Ground-space overlaps and the gap of a 5-state chain with a matrix-product ground state

On an infinite chain with the states |0⟩, |1⟩, |2⟩, |3⟩, |4⟩, Ω has amplitudes ⋯A(s₁)A(s₂)⋯, where
A(0) = [[0,2,0], [0,0,−1], [−1,0,0]]
A(1) = [[1,0,0], [0,1,0], [0,0,1]]
A(2) = [[0,0,1], [2,0,0], [0,1,0]]
A(3) = [[0,0,1], [1,0,0], [0,−2,0]]
A(4) = [[0,0,1], [−1,0,0], [0,1,0]]
In H = Σhᵢ, each h projects 2 adjacent sites on the kernel of their density matrix in Ω. Bound the bulk gap Δ.

All bounds are rounded outwards (lower ones down, upper ones up). Percentages come from the printed bounds.

The entries of A(s₁)A(s₂) give the 2-site states that occur in Ω:
(1,1): 4|02⟩ + 2|03⟩ − 2|04⟩ + |11⟩ − |20⟩ − |30⟩ − |40⟩
(1,2): 2|01⟩ + 2|10⟩ + |22⟩ − 2|23⟩ + |24⟩ + |32⟩ − 2|33⟩ + |34⟩ + |42⟩ − 2|43⟩ + |44⟩
(1,3): −2|00⟩ + |12⟩ + |13⟩ + |14⟩ + |21⟩ + |31⟩ + |41⟩
(2,1): |00⟩ + 2|12⟩ + |13⟩ − |14⟩ + 2|21⟩ + |31⟩ − |41⟩
(2,2): −|02⟩ + 2|03⟩ − |04⟩ + |11⟩ + 4|20⟩ + 2|30⟩ − 2|40⟩
(2,3): −|01⟩ − |10⟩ + 2|22⟩ + 2|23⟩ + 2|24⟩ + |32⟩ + |33⟩ + |34⟩ − |42⟩ − |43⟩ − |44⟩
(3,1): −|01⟩ − |10⟩ + 2|22⟩ + |23⟩ − |24⟩ − 4|32⟩ − 2|33⟩ + 2|34⟩ + 2|42⟩ + |43⟩ − |44⟩
(3,2): −2|00⟩ + |12⟩ − 2|13⟩ + |14⟩ + |21⟩ − 2|31⟩ + |41⟩
(3,3): −|02⟩ − |03⟩ − |04⟩ + |11⟩ − |20⟩ + 2|30⟩ − |40⟩
They span 9 of 25 dimensions. Products of length 2 span all 3×3 matrices and 3 sites have exactly 9 zero-energy states. So on any longer stretch those differ only by their end indices, and Ω is the infinite chain's only one.

Lower bounds. Let εₘ be the least nonzero level of m consecutive terms with open ends. Terms more than 1 apart commute, so their products are ≥ 0, and ‖h‖ ≤ 1. Squaring the block and adding its translates, as Knabe did, then gives Δ ≥ (mεₘ − 1)/(m − 1), which no length below makes positive. A semidefinite program also finds a γ for which H² − γH splits into positive m-term pieces and positive distant products, so Δ ≥ γ.
m | largest matrix | εₘ ≥ | unknowns in the program | γ | seconds
2 | 47 | 0.1656 | 53 | fails (≈ −0.43) | 0.05
3 | 219 | 0.1625 | 2322 | 0.108 | 6

The transfer map E(X) = ΣA(s)XA(s)ᵀ is [[1,4,3], [6,1,1], [1,6,1]] on X₁₁,X₂₂,X₃₃ and [[1,−2,2], [−1,1,1], [−2,0,1]] on X₁₂,X₂₃,X₃₁ (likewise transposed). From (x − 8)(x² + 5x + 10)(x³ − 3x² + 5x − 7)² = 0 its top eigenvalue is λ = 8, with left eigenvector L = diag(43, 46, 25) and right R = diag(1, 1, 1). The next in modulus is 3.16e^(±0.79πi), so the correlation length is 1.08.

Inner products of n-site ground states are entries of Eⁿ, here block by block:
E²: [[28,26,10], [13,31,20], [38,16,10]]; [[−1,−4,2], [−4,3,0], [−4,4,−3]]
E³: [[194,198,120], [219,203,90], [144,228,140]]; [[−1,−2,−4], [−7,11,−5], [−2,12,−7]]
They fix δ = ‖G_XY G_YZ − G_XYZ‖, where G projects on the zero-energy states of adjacent stretches X, Y, Z. Following Fannes, Nachtergaele and Werner, cover the chain by blocks XY of m terms, s = |X| = |Z| sites apart. Each is at least εₘ(1 − G), and those projectors add up to an operator with gap at least 1 − 2δ. Averaging over the s placements gives Δ ≥ (s/m)εₘ(1 − 2δ):
2+1+2 sites: δ ≤ 0.675, no bound
2+2+2 sites: δ ≤ 0.376, Δ ≥ (2/3)·0.1625·0.248 ≥ 0.0268
Nachtergaele's martingale method instead sorts an excitation by the leftmost site Z at which it leaves the ground space. If YZ has n sites and m terms, X is infinite and δ√n < 1, then Δ ≥ εₘ(1 − δ√n)²/m:
∞+2+1 sites: δ ≤ 0.365, δ√3 ≤ 0.633, Δ ≥ 0.1656·0.367²/2 ≥ 0.0111
∞+3+1 sites: δ ≤ 0.151, δ√4 ≤ 0.302, Δ ≥ 0.1625·0.698²/3 ≥ 0.0263

One site has density matrix [[243,0,0,0,0], [0,114,0,0,0], [0,0,252,85,−24], [0,0,85,189,−53], [0,0,−24,−53,114]]/912. A single mode Σₓe^(ikx)(Oₓ − ⟨O⟩)Ω is orthogonal to Ω, so Δ is at most its energy f/S, where f and S are the Fourier sums over all x of ⟨O₀†HOₓ⟩ and of the connected Cₓ = ⟨O₀†Oₓ⟩. Cₓ and S come from unrounded values. The 9 best distinct bounds from the |s⟩⟨t|, with k the best multiple of π/2 or π/3 for each O:
O | ⟨O⟩ | C₀, C₁, C₂ | f | k | S | Δ ≤
|0⟩⟨0| | 81/304 | 0.195, −0.0274, 0.0190 | 0.1935 − 0.06834 cos k | 0 | 0.1668 | 0.751
|0⟩⟨1| | 0 | 1/8, 81/2432, 0.00824 | 0.111 + 0.0262 cos k | 0 | 0.212 | 0.648
|0⟩⟨2| | 0 | 21/76, −331/7296, −0.00783 | 0.2684 − 0.04600 cos k | 2π/3 | 0.3310 | 0.881
|0⟩⟨3| | 0 | 63/304, 1/152, −0.0103 | 0.19573 − 0.010440 cos k | π/3 | 0.22646 | 0.842
|0⟩⟨4| | 0 | 1/8, 203/7296, 0.00862 | 0.1220 + 0.02472 cos k | 0 | 0.2015 | 0.729
|2⟩⟨1| | 0 | 1/8, 21/608, 55/58368 | 0.1290 + 0.04477 cos k | 0 | 0.1922 | 0.905
|2⟩⟨2| | 21/76 | 0.200, −0.0315, 0.0106 | 0.2329 − 0.04008 cos k | π | 0.2842 | 0.961
|2⟩⟨4| | −1/38 | 359/2888, −0.0143, 0.000387 | 0.129 − 0.00692 cos k | 2π/3 | 0.143 | 0.927
|3⟩⟨1| | 0 | 1/8, 63/2432, 0.00649 | 0.143 + 0.0238 cos k | 0 | 0.191 | 0.874
Optimizing a plane wave of one tensor that replaces the A's on 1, 2, 3 sites (36, 180, 900 parameters, 8 s) gives Δ ≤ 0.164, 0.151, 0.149 at k = 7π/8.

So 0.108 ≤ Δ ≤ 0.149, a width of 28% of the upper bound. Overlapping blocks reach 18% of the upper bound, and the martingale method 18%.